A donor in a prolate valley and a magnetic field

The masses along x, y and z are 1, 1 and 20. In effective atomic units H = ½(p_x + A_x)² + ½(p_y + A_y)² + 0.025p_z² − 1/r, with A = 0.025(−y, x, 0) for a field B = 0.05. Enclose E, the lowest level with L_z = m = −2 and even parity under z → −z, in the 3D continuum.

Bounds are rounded outwards (lower ones down, upper ones up). Gaps and percentages come from the printed numbers.

Without the attraction the spectrum starts at E₀ = 0.025, the lowest Landau level.

Lowering every inverse mass to 0.05 and dropping the harmonic term leaves a Coulomb level with n = 3, so E ≥ −1/(2·0.05·3²) − 0.05 ≥ −1.1612. The kinetic energy contains 0.025(p_x² + p_y² + p_z²) and 0.475(p_x² + p_y²). Each can take part of the charge, as a Coulomb problem in 3 and 2 dimensions with n ≥ 3 and 5/2. Shares in the ratio 0.45 : 5.9375 give E ≥ −1/12.775 − 0.05 ≥ −0.1283. From above, the trial function r² e^(−λr) with nℓ = 3d has ⟨H⟩ = (121/280)λ² − (1/3)λ − 0.05 + 0.00375/λ², and λ = 0.47 gives E ≤ −0.0942.

To prove E ≥ ε, show that H − ε has no negative eigenvalue. For a share t of the kinetic energy, write H − ε = [t(p² + λ²)/2 − 1/r] + W. The bracket is diagonal in the Sturmians, which are Coulomb functions with the common exponent λ and ⟨1/r⟩ = 1. Its entries are tλn − 1, with n = radial nodes + ℓ + 1, so only the first few are negative. W is a sum of squares ‖Xψ‖². Projecting each Xψ on a few Sturmians can only lower it, and leaves a finite matrix (Bazley–Fox).

Take t = 0.05, λ = 4.2 and ε = −0.4198, so that W = 0.475|p_x − ip_y − 0.025i(x − iy)|² + 0.000015625(x² + y²) + 0.00005 in this sector, where |X|² means X†X. Drop the last term, which is positive. Let c₁ to c₈ be ψ's coefficients on (nℓ) = 3d, 4d, 5d, 5g, 6d, 6g, 7d, 7g. The bracket is nonnegative on all others, and on these it gives
  −0.37c₁² − 0.16c₂² + 0.05c₃² + 0.05c₄² + 0.26c₅² + 0.26c₆² + 0.47c₇² + 0.47c₈².
Projected on n ≤ 5, the term in |p_x − ip_y − 0.025i(x − iy)|² adds
  4.937(c₁ + 0.3341c₂ − 0.2193c₃ + 0.2545c₄ − 0.1094c₅ + 0.08073c₆ + 4.592e-4 c₇ − 2.676e-4 c₈)²
  + 4.701(c₂ + 0.01185c₃ − 0.002101c₄ − 0.3367c₅ + 0.2485c₆ + 0.001404c₇ − 8.179e-4 c₈)².
The term in x² + y² adds
  7.592e-6(c₁ − 1.225c₂ + 0.6547c₃ − 0.3150c₄ − 0.1336c₅ + 0.09960c₆)²
  + 1.139e-5(c₂ − 1.604c₃ + (5√42/189)c₄ + 0.9820c₅ − 0.3524c₆ − 0.2182c₇ + 0.1271c₈)²
  + 6.580e-6(c₃ − 1.460c₅ + 0.5653c₇)²
  + 7.616e-6(c₄ − (7√10/26)c₆ + (2√55/65)c₈)²
  + 1.533e-6(c₅ − 0.6667c₇)²
  + 4.907e-6(c₆ − 0.4264c₈)².
The sum has the diagonal 4.57, 5.09, 0.288, 0.370, 0.852, 0.582, 0.470, 0.470. Eliminating c₈ down to c₁ gives the pivots 0.470, 0.470, 0.582, 0.524, 0.346, 0.083, 0.975, 0.026. With no negative pivots, E ≥ −0.4198.

Now every square is projected on n ≤ N + 1 and ℓ ≤ max ℓ + 1. The upper bound is Rayleigh–Ritz's on n ≤ N, with its own λ, and both are checked in interval arithmetic.
N | max ℓ | functions | λ | t | lower | upper | gap/binding | seconds, given λ
3 | 2 | 1 | 5 | 0.049 | −0.62 | −0.093 | 4.1 | 0.06
4 | 3 | 2 | 4 | 0.049 | −0.43 | −0.094 | 2.6 | 0.08
5 | 4 | 4 | 3.5 | 0.049 | −0.30 | −0.100 | 1.6 | 0.06
7 | 6 | 9 | 3 | 0.045 | −0.188 | −0.1025 | 0.67 | 0.07
9 | 8 | 16 | 2.5 | 0.047 | −0.129 | −0.1031 | 0.20 | 0.06
12 | 11 | 30 | 2 | 0.049 | −0.1047 | −0.10344 | 0.0098 | 0.07
16 | 15 | 56 | 1.5 | 0.049 | −0.1035599 | −0.1035450 | 1.2e-4 | 0.08
22 | 19 | 108 | 1.5 | 0.049 | −0.10355510 | −0.10355406 | 8.1e-6 | 0.1
30 | 23 | 198 | 2 | 0.049 | −0.103554828 | −0.103554753 | 5.8e-7 | 0.1
λ and t are only roughly tuned in each row, so a row can do worse than an earlier bound. The binding energy obeys 0.128554753 ≤ E₀ − E ≤ 0.128554828, and relative gaps use its lower end. The earlier lower bounds fall short of the best upper one by 823% (heaviest mass), 19% (split charge) and 246% (the worked projection).

At N = 16 and ε = −0.1035599, W = 0.4755|p_x − ip_y − 0.025i(x − iy)|² + 0.0000153125(x² + y²) + 0.0005p_z² + 0.0697599. Without the term in |p_x − ip_y − 0.025i(x − iy)|², the bound is −1.2; without x² + y², the bound is −0.10434; without p_z², the bound is −0.103644.

Keeping only the lowest angular momenta, at N = 16 and the same λ, with t searched afresh:
max ℓ | its weight in ψ at N = 30 (uncertified) | lower | upper
2 | 0.7735 | none found | −0.094
4 | 0.1706 | none found | −0.100
6 | 0.0423 | none found | −0.102
8 | 0.0103 | none found | −0.103
10 | 0.0025 | −0.10427 | −0.10344

The best Ritz function's moments (uncertified), with the first trial's in brackets, are ⟨1/r⟩ ≈ 0.170 (0.157), ⟨x² + y²⟩ ≈ 50.2 (54.3), ⟨z²⟩ ≈ 1.55 (9.05), ⟨p_x² + p_y²⟩ ≈ 0.193 (0.189) and ⟨p_z²⟩ ≈ 0.166 (0.0316).

Other levels, bounded the same way:
sector | level | lower | upper | level − E ≥ | ≤
m = 0, even in z | 1 | −1.05094 | −1.05089 | −0.94739 | −0.94733
m = 0, odd in z | 1 | −0.51206 | −0.51205 | −0.40851 | −0.40849
m = −1, even in z | 1 | −0.20497 | −0.20494 | −0.10142 | −0.10138

Varying B:
B | E₀ | binding at least | at most
0.015 | 0.0075 | 0.09252 | 0.09253
0.035 | 0.0175 | 0.11461 | 0.11462
0.05 | 0.025 | 0.12855 | 0.12856
0.07 | 0.035 | 0.14483 | 0.14484